Moment hierarchy for a compass-type model on the J₁–J₂–J₃ triangular lattice, K = (1, 0.8, 1)

Spins 1/2 with Pauli matrices σ = (X, Y, Z) sit on the infinite J₁–J₂–J₃ triangular lattice. Its 2D cell has one site (A), and A(1,0) is A shifted by (1,0) cells. Each cell's nine bonds form three symmetry classes:
class 1, K₁ = 1: x-bonds A–A(1,0), A–A(0,1), A–A(1,−1) (first neighbours, making a connected net)
class 2, K₂ = 0.8: y-bonds A–A(1,1), A–A(2,−1), A–A(1,−2) (second neighbours, making separate nets)
class 3, K₃ = 1: x-bonds A–A(2,0), A–A(0,2), A–A(2,−2) (third neighbours, making separate nets)
H = Σ K σᵞᵢσᵞⱼ counts each bond once. Here γ is the bond's own axis. Bound the ground-state energy per site, e.

Bounds and proved ranges are rounded outwards (lower ends down, upper ends up), and a tiny safety margin can shift even round values. Gaps and percentages come from the printed numbers.

Let k₁, k₂, k₃ be the means of ⟨σᵞσᵞ⟩ over each class. Then e = 3k₁ + 2.4 k₂ + 3k₃. A site's half of its bonds splits by axis into anticommuting sums, with norms (6, 2.4) at A. Their squares add, so e ≥ −√(6² + 2.4²) ≥ −6.4622.

Any state bounds e from above. These repeat a unit along the given cell vectors, perhaps with commuting or disjoint gates on top, so that interval arithmetic can evaluate them on the infinite lattice.
optimized unit | repeated by | e ≤
six unentangled spins | (3,−3) (1,1) | −2.2666
six spins with 54 commuting gates exp(−iθSᶻSᶻ), one a bond, in local axes | (3,−3) (1,1) | −2.3135
one 15-site cluster | (3,−3) (1,4) | −2.2921
one 15-site cluster joined by three 4-site and one 3-site gate | (3,−3) (1,4) | −2.2947

The matrix ⟨P†Q⟩ over any list of operators is positive semidefinite in every state. A ground state averaged over symmetries keeps its energy, so entries can be equated under translations and 12 point operations, and many vanish or coincide by spin symmetries and time reversal. Optimizing over the remaining entries, or moments, is a semidefinite program, whose dual certificate is verified in interval arithmetic. The list is centred on A, with 1 included, and reach is the sum of an operator's sites' distances from the centre, in bonds. For example, with A, A(1,0), A(1,1), A(2,0) as sites 0 to 3, the matrix's real part includes
P \ Q | X₀ | X₁ | X₃ | iZ₀Y₂
X₀ | 1 | k₁ | k₃ | k₂
X₁ | k₁ | 1 | k₁ | 0
X₃ | k₃ | k₁ | 1 | 0
iZ₀Y₂ | k₂ | 0 | 0 | 1

rung | operators added (how many) | moments | e ≥ | relative gap to −2.3135 | uncertified k₁, k₂, k₃ | seconds
1 | X, Y, Z to reach 1 (57); H's own bond strings to reach 1 (18) | 14 | −3.4305 | 48% | −0.46, −0.29, −0.46 | <0.1
2 | X, Y, Z to reach 4 (651); H's own bond strings to reach 2 (99) | 261 | −2.7326 | 18% | −0.33, −0.31, −0.33 | 1
3 | other Pauli strings on bonds to reach 2 (792) | 803 | −2.5917 | 12% | −0.33, −0.25, −0.33 | 3
4 | other Pauli strings on bonds to reach 3 (1944); products of spins two steps apart to reach 2 (1026) | 5646 | −2.5366 | 9.6% | −0.33, −0.23, −0.33 | 58

Starting from rung 3's −2.5917, each group of operators is either dropped or extended by one shell, and the extensions' gains were used to choose rung 4:
operators | e ≥ if dropped | next reach (how many) | moments | e ≥ if extended
X, Y, Z | −2.6454 | not run | – | –
H's own bond strings | −3.0850 | 3 (243) | 1152 | −2.5917
other Pauli strings on bonds | −2.7326 | 3 (1944) | 2014 | −2.5901
products of spins two steps apart | absent | 2 (1026) | 3095 | −2.5417
Dropping H's own bond strings costs most, 0.4933 or 177% of that rung's gap. Of the extensions that were run, that of products of spins two steps apart gains most, 0.05 or 18% of that rung's gap.

Rung 4 raises the −6.4622 found by hand to −2.5366, with a separate certificate that isn't printed. So −2.5366 ≤ e ≤ −2.3135, which is 0.0469 to 0.2700 below the unentangled state's −2.2666. Minimizing and maximizing a mean under rung 3 and e ≤ −2.3135 bounds it too.
symmetry-averaged mean | rung 4, uncertified | best trial state | proved range
k₁ | −0.328 | −0.327 | −0.334 to −0.217
k₂ | −0.235 | −0.148 | −0.302 to −0.130
k₃ | −0.330 | −0.327 | −0.334 to −0.225

At other values of K₃, rung 3 and a state with commuting gates, its repeating unit and angles chosen afresh for each row, give these bounds, beside the rung's uncertified means:
K₃ | e ≥ | e ≤ | relative gap | k₁ | k₂ | k₃
0.25 | −1.8472 | −1.5863 | 16% | −0.33 | −0.26 | −0.32
0.5 | −2.0929 | −1.8265 | 15% | −0.33 | −0.25 | −0.33
0.75 | −2.3421 | −2.0692 | 13% | −0.33 | −0.25 | −0.33
1.25 | −2.8414 | −2.5588 | 11% | −0.33 | −0.25 | −0.33
1.5 | −3.0913 | −2.8050 | 10% | −0.33 | −0.25 | −0.33
2 | −3.5910 | −3.2992 | 8.8% | −0.33 | −0.25 | −0.33